Finite-size gap criteria for a qutrit chain with a matrix-product ground state

On an infinite chain with the states |0⟩, |1⟩, |2⟩, Ω has amplitudes ⋯A(s₁)A(s₂)⋯, where
A(0) = [[1,1], [−1,−2]]
A(1) = [[1,1], [−1,1]]
A(2) = [[1,1], [1,2]]
In H = Σhᵢ, each h projects 2 adjacent sites on the kernel of their density matrix in Ω. Bound the bulk gap Δ.

All bounds are rounded outwards (lower ones down, upper ones up). The percentage width comes from the printed bounds, as does the percentage after “at least”, which is rounded down.

The entries of A(s₁)A(s₂) give the 2-site states that occur in Ω:
(1,1): 2|02⟩ + 2|12⟩ + 2|22⟩
(1,2): −|00⟩ + 2|01⟩ + 3|02⟩ − |10⟩ + 2|11⟩ + 3|12⟩ − |20⟩ + 2|21⟩ + 3|22⟩
(2,1): |00⟩ + |01⟩ − 3|02⟩ − 2|10⟩ − 2|11⟩ − |20⟩ − |21⟩ + 3|22⟩
(2,2): 3|00⟩ − 3|01⟩ − 5|02⟩ − 3|10⟩ + |12⟩ − 3|20⟩ + 3|21⟩ + 5|22⟩
They span 4 of 9 dimensions. Products of length 2 span all 2×2 matrices and 3 sites have exactly 4 zero-energy states. So on any longer stretch those differ only by their end indices, and Ω is the infinite chain's only one. The range of h is the orthogonal complement, spanned by these vectors:
|00⟩ + |02⟩ − |10⟩ − |12⟩
|00⟩ + |01⟩ + 2|10⟩ − |11⟩ − |20⟩ + |21⟩
|00⟩ + |01⟩ − |02⟩ + |10⟩ + |12⟩ + 2|20⟩ + |21⟩
|00⟩ + 2|11⟩ − |20⟩ − 2|21⟩
|00⟩ − 3|10⟩ − |11⟩ + 3|12⟩ − 3|22⟩

H² is H plus anticommutators, and only those of overlapping terms can be negative. Projectors obey {h₁,h₂} ≥ −c(h₁ + h₂), where c² is the largest eigenvalue x < 1 of h₁h₂. Its distinct blocks with such an x above 0:
On the 27 states connected to |000⟩ h₁ and h₂ have ranks 15 and 15; x = 0.2863
So c ≤ 0.536: H² ≥ (1 − 2c)H has coefficient −0.072 and fails.

Finite-size criteria. Let εₘ be the least nonzero level of m consecutive terms. Here ε₅ ≥ 0.3867, so for weights wⱼ the translates of (Σwⱼhⱼ)² sum to at least ε₅(Σwⱼ)²H/5, by Cauchy–Schwarz. That sum counts the products of terms n apart with weight qₙ = Σwⱼwⱼ₊ₙ. Compared with q₁H², it lacks only products of commuting terms, which are ≥ 0, and h² = h bounds its excess.
Knabe's flat weights: w = (1, 1, 1, 1, 1), q = (5, 4, 3, 2, 1), so 4H² + H ≥ (5²/5)·0.3867H, and Δ ≥ 0.233.
Gosset and Mozgunov's j(m + 1 − j): w = (5, 8, 9, 8, 5), q = (259, 224, 154, 80, 25), so 224H² + 35H ≥ (35²/5)·0.3867H, and Δ ≥ 0.266.

The transfer map E(X) = ΣA(s)XA(s)ᵀ is [[3,3,3,3], [−1,1,−1,1], [−1,−1,1,1], [3,3,3,9]] on X₁₁,X₁₂,X₂₁,X₂₂. From (x − 2)(x³ − 12x² + 18x − 36) = 0 its top eigenvalue is λ = 10.62, with left eigenvector L = [[1,1.232], [1.232,3.363]] and right R = [[1,0.1221], [0.1221,2.297]]. The next in modulus is 2, so the correlation length is 0.599.

One site has density matrix [[0.2582,−0.1447,−0.3375], [−0.1447,0.1773,0.2519], [−0.3375,0.2519,0.5645]]. A single mode Σₓe^(ikx)(Oₓ − ⟨O⟩)Ω is orthogonal to Ω, so Δ is at most its energy f/S, where f and S are the Fourier sums over all x of ⟨O₀†HOₓ⟩ and of the connected Cₓ = ⟨O₀†Oₓ⟩. Cₓ and S come from unrounded values:
O | ⟨O⟩ | C₀, C₁, C₂ | f | k | S | Δ ≤
|0⟩⟨0| | 0.258 | 0.192, −0.00742, 0.00228 | 0.219 − 0.0257 cos k | 0 | 0.182 | 1.07
|0⟩⟨1| | −0.145 | 0.156, 0.0283, 0.00209 | 0.217 + 0.0446 cos k | 0 | 0.218 | 1.20
|0⟩⟨2| | −0.337 | 0.451, −0.00604, 0.00141 | 0.5047 − 0.08766 cos k | 0 | 0.4404 | 0.947
|1⟩⟨0| | −0.145 | 0.237, 0.0283, 0.00209 | 0.1890 − 0.004499 cos k | 0 | 0.2992 | 0.617
|1⟩⟨1| | 0.177 | 0.146, −0.0104, 0.00254 | 0.1628 − 0.007397 cos k | π | 0.1705 | 0.999
|1⟩⟨2| | 0.252 | 0.501, 0.00146, −0.000798 | 0.4423 − 0.1246 cos k | 0 | 0.5050 | 0.630
|2⟩⟨0| | −0.337 | 0.144, −0.00604, 0.00141 | 0.18026 − 0.057023 cos k | 0 | 0.13414 | 0.919
|2⟩⟨1| | 0.252 | 0.114, 0.00146, −0.000798 | 0.150 − 0.00950 cos k | 0 | 0.118 | 1.20
|2⟩⟨2| | 0.564 | 0.246, 0.0418, 0.000930 | 0.321 + 0.0606 cos k | 0 | 0.329 | 1.16
Optimizing a plane wave of one tensor B that replaces the A's on 1, 2, 3, 4, 5 sites (8, 24, 72, 216, 648 parameters, 2 s) gives Δ ≤ 0.3774, 0.36802, 0.36782, 0.36781, 0.36781 at k = 0.

The lower bounds from each length follow. A semidefinite program also finds a γ for which H² − γH splits into positive m-term pieces and positive distant products, so Δ ≥ γ.
m | largest matrix | εₘ ≥ | Knabe | Gosset–Mozgunov | unknowns in the program | γ | seconds
2 | 27 | 0.4649 | none | none | 15 | 0.250 | 0.02
3 | 81 | 0.4267 | 0.140 | 0.175 | 276 | 0.3638 | 0.1
4 | 243 | 0.3997 | 0.1996 | 0.237 | 3003 | 0.36758 | 10
5 | 729 | 0.3867 | 0.233 | 0.266 | – | not run | 0.5

So 0.36758 ≤ Δ ≤ 0.36781, a width of 0.063% of the upper bound. The level ε₅ exceeds Δ by at least 5.1%.

Multiplying A(2) by t and rebuilding h gives these brackets, from γ on 3 terms and B on 4 sites:
t | correlation length | Δ
1/3 | 0.717 | 0.0998 to 0.103
1/2 | 0.688 | 0.197 to 0.206
1 | 0.599 | 0.363 to 0.368
2 | 0.556 | 0.438 to 0.450
3 | 0.537 | 0.423 to 0.442